Weighted clusters for the spin-1/2 XXZ model on the plaquette square lattice, J = (0.2, 1), Δ = 2

Spins 1/2 sit on the infinite plaquette square lattice. Its 2D cell has four sites (A1 to A4), and A2(0,−1) is A2 shifted by (0,−1) cells. Each cell's eight bonds form two symmetry classes:
class 1, J₁ = 0.2: A1–A2, A1–A4, A2–A3, A3–A4 (making squares)
class 2, J₂ = 1: A1–A2(0,−1), A1–A4(−1,0), A2–A3(−1,0), A3–A4(0,1) (making squares)
H = Σ J (SˣᵢSˣⱼ + SʸᵢSʸⱼ + Δ SᶻᵢSᶻⱼ) counts each bond once, with Δ = 2 and ħ = 1. Bound the ground-state energy per site, e.

Bounds are rounded outwards (lower ones down, upper ones up). Gaps and percentages come from the printed numbers.

Let t₁, t₂ be the means of ⟨SˣSˣ + SʸSʸ⟩ over each class and z₁, z₂ those of ⟨SᶻSᶻ⟩ over each class. Then e = 0.2 t₁ + t₂ + 0.4 z₁ + 2z₂. One bond splits by its total Sᶻ, with levels −0.2, 0, 0.1 in class 1; −1, 0, 0.5 in class 2. Term by term, e ≥ −0.2 − 1 = −1.2000.

Any state bounds e from above. These repeat a unit along the given cell vectors, perhaps with commuting or disjoint gates on top, so that interval arithmetic can evaluate them on the infinite lattice.
optimized unit | repeated by | e ≤
four unentangled spins | (1,0) (0,1) | −0.6 + 10⁻⁶
four spins with 8 commuting gates exp(−iθSᶻSᶻ), one a bond, in local axes | (1,0) (0,1) | −0.6828
one 12-site cluster | (1,1) (1,−2) | −0.6990
one 12-site cluster joined by three 4-site gates | (1,1) (1,−2) | −0.7002

For Anderson's cluster bound, spread one cell's total couplings, 0.8 for t₁, 4 for t₂, 1.6 for z₁ and 8 for z₂, over the matching terms in a cluster, to make an operator W. Averaged over its symmetry copies, ⟨W⟩ = 4e in the ground state, so e ≥ λ/4 for its lowest eigenvalue λ. The weights can be tuned, and other terms added with weights that cancel over equivalent places, since neither changes that average. These are six of 50 clusters tried with tuned weights, each the best trade-off of bound and simplicity in its size range, except V, picked as a weaker contrast:
I, A1 with its four neighbours and one further site: A1, A2(0,−1), A4(−1,0), A3(−1,−1), A2, A4
II, A1 with its four neighbours and three further sites: A1, A2(0,−1), A4(−1,0), A3(−1,−1), A2, A4, A3(−1,0), A3(0,−1)
III, a class-1 bond with its six neighbours and two further sites: A1, A2, A3(−1,0), A4(−1,0), A3, A4, A1(0,1), A2(0,−1), A3(−1,−1), A4(−1,1)
IV, a square with its eight neighbours: A1, A2, A3(−1,0), A4(−1,0), A1(0,1), A2(0,−1), A3(−1,−1), A4(−1,1), A3, A4, A1(−1,0), A2(−1,0)
V, a class-1 square with its eight neighbours: A1, A2, A3, A4, A1(1,0), A1(0,1), A2(1,0), A2(0,−1), A3(−1,0), A3(0,−1), A4(−1,0), A4(0,1)
VI, a class-1 bond with its six neighbours and six further sites: A1, A2, A3(−1,0), A4(−1,0), A3, A4, A1(0,1), A2(0,−1), A3(−1,−1), A4(−1,1), A3(0,−1), A4(0,1), A1(−1,0), A2(−1,0)

The table has certified lower bounds on e, with the number of free weights in brackets. The gap is from a row's best bound to the best trial state's energy, relative to that energy's magnitude, 0.7002.
cluster | sites | bonds by class | equal weights | tuned weights | added pair terms | added four-site terms | gap | seconds
I | 6 | 2+4 | −0.7290 | −0.7239 (2) | −0.7236 (4) | −0.7236 (6) | 3.3% | 0.2
II | 8 | 4+6 | −0.8077 | −0.7182 (6) | −0.7179 (14) | −0.7179 (81) | 2.5% | 0.5
III | 10 | 5+8 | −0.7407 | −0.7097 (12) | −0.7089 (28) | not run | 1.2% | 1
IV | 12 | 8+8 | −0.7445 | −0.7094 (8) | −0.7086 (16) | not run | 1.2% | 1
V | 12 | 8+8 | −0.7450 | −0.7144 (2) | none free | not run | 2.0% | 0.7
VI | 14 | 10+10 | −0.7780 | −0.7083 (20) | −0.7074 (62) | not run | 1.0% | 28
On VI, tuned weights close 90% of the gap from −0.7780 and added pair terms 1.2%. The 10 sites of III beat the 12 of V by 0.0055.

Number the sites of III from 1 to 10. Each row's terms share its weight evenly.
for | terms | equal weight | mean in a ground state of that W | tuned weight
t₁ | 1–2 | 0.16 | −0.036 | 0.31
t₁ | 1–6, 2–5 | 0.32 | −0.048 | 0.32
t₁ | 3–4 | 0.16 | −0.038 | 0.17
t₁ | 5–6 | 0.16 | −0.427 | 0
t₂ | 1–4, 2–3 | 1 | −0.255 | 1.55
t₂ | 1–8, 2–7 | 1 | −0.257 | 1.07
t₂ | 3–10, 4–9 | 1 | −0.265 | 0.6
t₂ | 7–10, 8–9 | 1 | −0.277 | 0.78
z₁ | 1–2 | 0.32 | −0.096 | 0.77
z₁ | 1–6, 2–5 | 0.64 | −0.102 | 0.66
z₁ | 3–4 | 0.32 | −0.094 | 0.28
z₁ | 5–6 | 0.32 | −0.247 | −0.11
z₂ | 1–4, 2–3 | 2 | −0.201 | 3.97
z₂ | 1–8, 2–7 | 2 | −0.199 | 3.6
z₂ | 3–10, 4–9 | 2 | −0.200 | 1.34
z₂ | 7–10, 8–9 | 2 | −0.203 | −0.91
Equal weights let t₁ be −0.427 on 5–6 but −0.036 on the equivalent 1–2. Tuning gives these two terms the weights 0 and 0.31, and both means become −0.037 in a mixture of the tuned W's lowest states. For total Sᶻ = 0, 1, 2, 3, 4, W's lowest levels are −2.8392, −2.8389, −2.6429, −2.3345, −0.3605, and no other sector goes below the least of them. With these rounded weights, interval Cholesky factorization proves W ≥ −2.8392, so e ≥ −0.7098. The table's −0.7097 comes from a separate certificate, with the weights tuned to seven decimals.

That optimum still tells apart operators that the lattice makes equivalent. Added terms equalize the set below, the best of up to four tried, using two of the 16 further free weights.
added terms | mean beforehand | weight
Sᶻ₁Sᶻ₁₀, Sᶻ₂Sᶻ₉ | −0.120 | 0.714
Sᶻ₄Sᶻ₇, Sᶻ₃Sᶻ₈ | −0.122 | −0.431
Sᶻ₅Sᶻ₁₀, Sᶻ₆Sᶻ₉ | −0.127 | −0.283
The 16 earlier weights are now 0.337, 0.324, 0.141, −0.002, 1.46, 1.38, 0.51, 0.65, 0.835, 0.917, −0.053, −0.099, 4.496, 3.446, 0.871, −0.813. With this rounding, W ≥ −2.8374, so e ≥ −0.7094, a gain of 0.0004. The table's −0.7089 comes from a separate certificate, with all 28 free weights tuned to seven decimals.

The best lower bound is the table's entry for VI with added pair terms, whose certificate isn't printed. So −0.7074 ≤ e ≤ −0.7002, which is 0.1002 to 0.1074 below the unentangled state's −0.6. Quantum Monte Carlo on 1024 sites at temperature 1/40 gives an uncertified −0.7013 ± 0.0001, 85% of the way from the lower bound to the upper.
uncertified mean | optimum of cluster VI | best trial state | difference × coefficient in e
t₁ | −0.0270 | −0.0190 | 0.0016
t₂ | −0.2373 | −0.2116 | 0.0257
z₁ | −0.1211 | −0.1420 | −0.0084
z₂ | −0.2081 | −0.2140 | −0.0118
The last column adds up to 0.0071, which differs from cluster VI's gap of 0.0072 owing to rounding.

Retuning cluster IV, without added terms, at other values of Δ gives these bounds, beside its uncertified means:
Δ | e ≥ | t₁ | t₂ | z₁ | z₂
0.5 | −0.4317 | −0.10 | −0.34 | −0.02 | −0.14
1 | −0.5093 | −0.06 | −0.33 | −0.03 | −0.16
1.5 | −0.6016 | −0.05 | −0.29 | −0.07 | −0.19
2.5 | −0.8324 | −0.02 | −0.18 | −0.18 | −0.22
3 | −0.9659 | −0.02 | −0.14 | −0.21 | −0.23
4 | −1.2476 | −0.01 | −0.10 | −0.23 | −0.24
Used as a trial state at another Δ, the original ground state has energy e + (0.2 z₁ + z₂)(Δ − 2), which can't be below that row's bound. Since e ≤ −0.7002, Δ = 2.5 gives 0.2 z₁ + z₂ ≥ (−0.8324 + 0.7002)/0.5 ≥ −0.265 and Δ = 1.5 gives 0.2 z₁ + z₂ ≤ (−0.6016 + 0.7002)/(−0.5) ≤ −0.197.